Ground-state bootstrap of a double well coupled to two harmonic modes

On the whole of ℝ³, with ħ = 1, H = ½(p_x² + p_y² + p_z²) + V and
  V = 0.25(x² − 2)² + (y − x²)² + 0.25(z − x)².
Bound the ground energy E₀ on both sides.

Bounds, including derived ones, are rounded outwards (lower ones down, upper ones up). Widths and growth factors come from the printed numbers, and keep two significant digits.

Expanded, V = 1.25x⁴ − 2x²y − 0.75x² − 0.5xz + y² + 0.25z² + 1. The ground state is invariant under (x, z) → (−x, −z). The partial derivatives of V are
  V_x = 5x³ − 4xy − 1.5x − 0.5z
  V_y = −2x² + 2y
  V_z = −0.5x + 0.5z
Stationarity, ⟨[H, O]⟩ = 0, gives
  O = xp_x: ⟨p_x²⟩ = 5⟨x⁴⟩ − 4⟨x²y⟩ − 1.5⟨x²⟩ − 0.5⟨xz⟩
  O = yp_y: ⟨p_y²⟩ = −2⟨x²y⟩ + 2⟨y²⟩
  O = zp_z: ⟨p_z²⟩ = −0.5⟨xz⟩ + 0.5⟨z²⟩
  O = p_y: −2⟨x²⟩ + 2⟨y⟩ = 0
  O = xp_z − zp_x: −5⟨x³z⟩ + 4⟨xyz⟩ − 0.5⟨x²⟩ + 2⟨xz⟩ + 0.5⟨z²⟩ = 0
So E₀ = ⟨ε⟩, with ε = 3.75x⁴ − 5x²y − 1.5x² − xz + 2y² + 0.5z² + 1.

Every state has ⟨O†O⟩ ≥ 0, and the ground state also has ⟨O†[H, O]⟩ ≥ 0, as O cannot lower its energy. For O = ∂_x + W, with a polynomial W, these are ⟨P⟩ ≥ 0 and ⟨N⟩ ≥ 0, where
  P = xV_x + W² − W_x, N = ½V_xx − 2WV_x + 0.5|∇W|², and likewise in the other variables.

From below:
  O = ∂_x + 0.6x − 0.4z: P₁ = 5x⁴ − 4x²y − 1.14x² − 0.98xz + 0.16z² − 0.6
  O = ∂_y + 1.4y − 1.4x²: P₂ = 1.96x⁴ − 5.92x²y + 3.96y² − 1.4
  O = ∂_z − 0.4x + 0.5z: P₃ = 0.16x² − 0.9xz + 0.75z² − 0.5
  ε − 0.5P₁ − 0.5P₂ − 0.5P₃ = 0.27x⁴ − 0.04x²y − 1.01x² − 0.06xz + 0.02y² + 0.045z² + 2.25
This equals 1.15 + Σ vᵀGv, where the positive pivots of G's Gaussian elimination show that it is a sum of squares:
  v = (y, x², 1), G = [0.02, −0.02, 0; −0.02, 0.27, −0.5165; 0, −0.5165, 1.1], pivots ≈ 0.020, 0.25, 0.033
  v = (z, x), G = [0.045, −0.03; −0.03, 0.023], pivots ≈ 0.045, 0.0030
Hence E₀ ≥ 1.15.

Give weight 1 to x and weight 2 to y, z and each momentum. Both conditions, for all O up to a total weight, and stationarity, for products of two such O, form a semidefinite program in the moments. Its least and greatest ⟨H⟩ bound E₀, and its duals are checked exactly. The width between the bounds is relative to the zero-point energy, E₀ − min V ≈ 2.28.

constraints | free moments | lower | upper | width | seconds
⟨V⟩ with position moments only | 7 | 0 | none | — | 0.01
weight 2, without ⟨O†[H, O]⟩ ≥ 0 | 6 | 1.24 | none | — | 0.02
weight 2 (8 operators) | 6 | 1.24 | 2.78 | 0.68 | 0.04
weight 3 (14 operators) | 15 | 2.257 | 2.50 | 0.11 | 0.06
weight 4 (35 operators) | 33 | 2.28086 | 2.2839 | 0.0013 | 0.3
weight 5 (56 operators) | 71 | 2.281552 | 2.281669 | 5.1×10⁻⁵ | 1
weight 6 (112 operators) | 117 | 2.28158917 | 2.28158946 | 1.3×10⁻⁷ | 13

Trial states give E₀ ≤ 2.44 (Hartree product) and E₀ ≤ 2.28159014 (24 oscillator states a variable). The bootstrap's upper bound passes the first at weight 4.

With constraints left out at weight 4, each bound's distance from the opposite end of the best interval, [2.28158917, 2.28158946], grows by the factor in brackets:

restriction | lower | upper
no product of two momenta | 2.2774 (×5.7) | 2.298 (×7.1)
no O above weight 2 mixes variables | 2.220 (×84) | 2.54 (×110)
⟨O†O⟩ only without momenta | 1.61 (×920) | 2.310 (×12)
⟨O†[H, O]⟩ ≥ 0 only to weight 3, stationarity kept | 2.268 (×19) | 2.50 (×95)
⟨O†O⟩ only to weight 3 | 2.2758 (×7.9) | 2.301 (×8.4)

The same constraints bound other means. The further columns are uncertified.

mean of | certified at weight 4 | a loose optimum at weight 2, without ⟨O†[H, O]⟩ ≥ 0 | Hartree product state
y | [0.5918, 0.6010] | 2.04 | 0.40
x² | [0.5918, 0.6010] | 2.037 | 0.40
y² | [0.851, 0.863] | 4.50 | 0.52
z² | [0.9485, 0.9582] | 2.16 | 0.71
x²y² | [0.844, 0.866] | not fixed | 0.21
y²z² | [0.977, 1.003] | not fixed | 0.36
xz | [0.3089, 0.3186] | 1.60 | 0 within 10⁻⁴
x⁴ | [0.808, 0.824] | 4.150 | 0.39
p_x² | [0.816, 0.827] | 0.29 | 0.70

The loose optimum has ⟨x⁴⟩/⟨x²⟩² = 1.00, as if |x| took a single value, while the true ratio is in [2.23, 2.36]. The covariance of x² and y² is in [0.325, 0.363], so they are correlated. The harmonic approximation min V + ½Σω, with min V ≈ 0 and ω ≈ 0.55, 0.77, 4.70, gives 3.01, which is provably too high.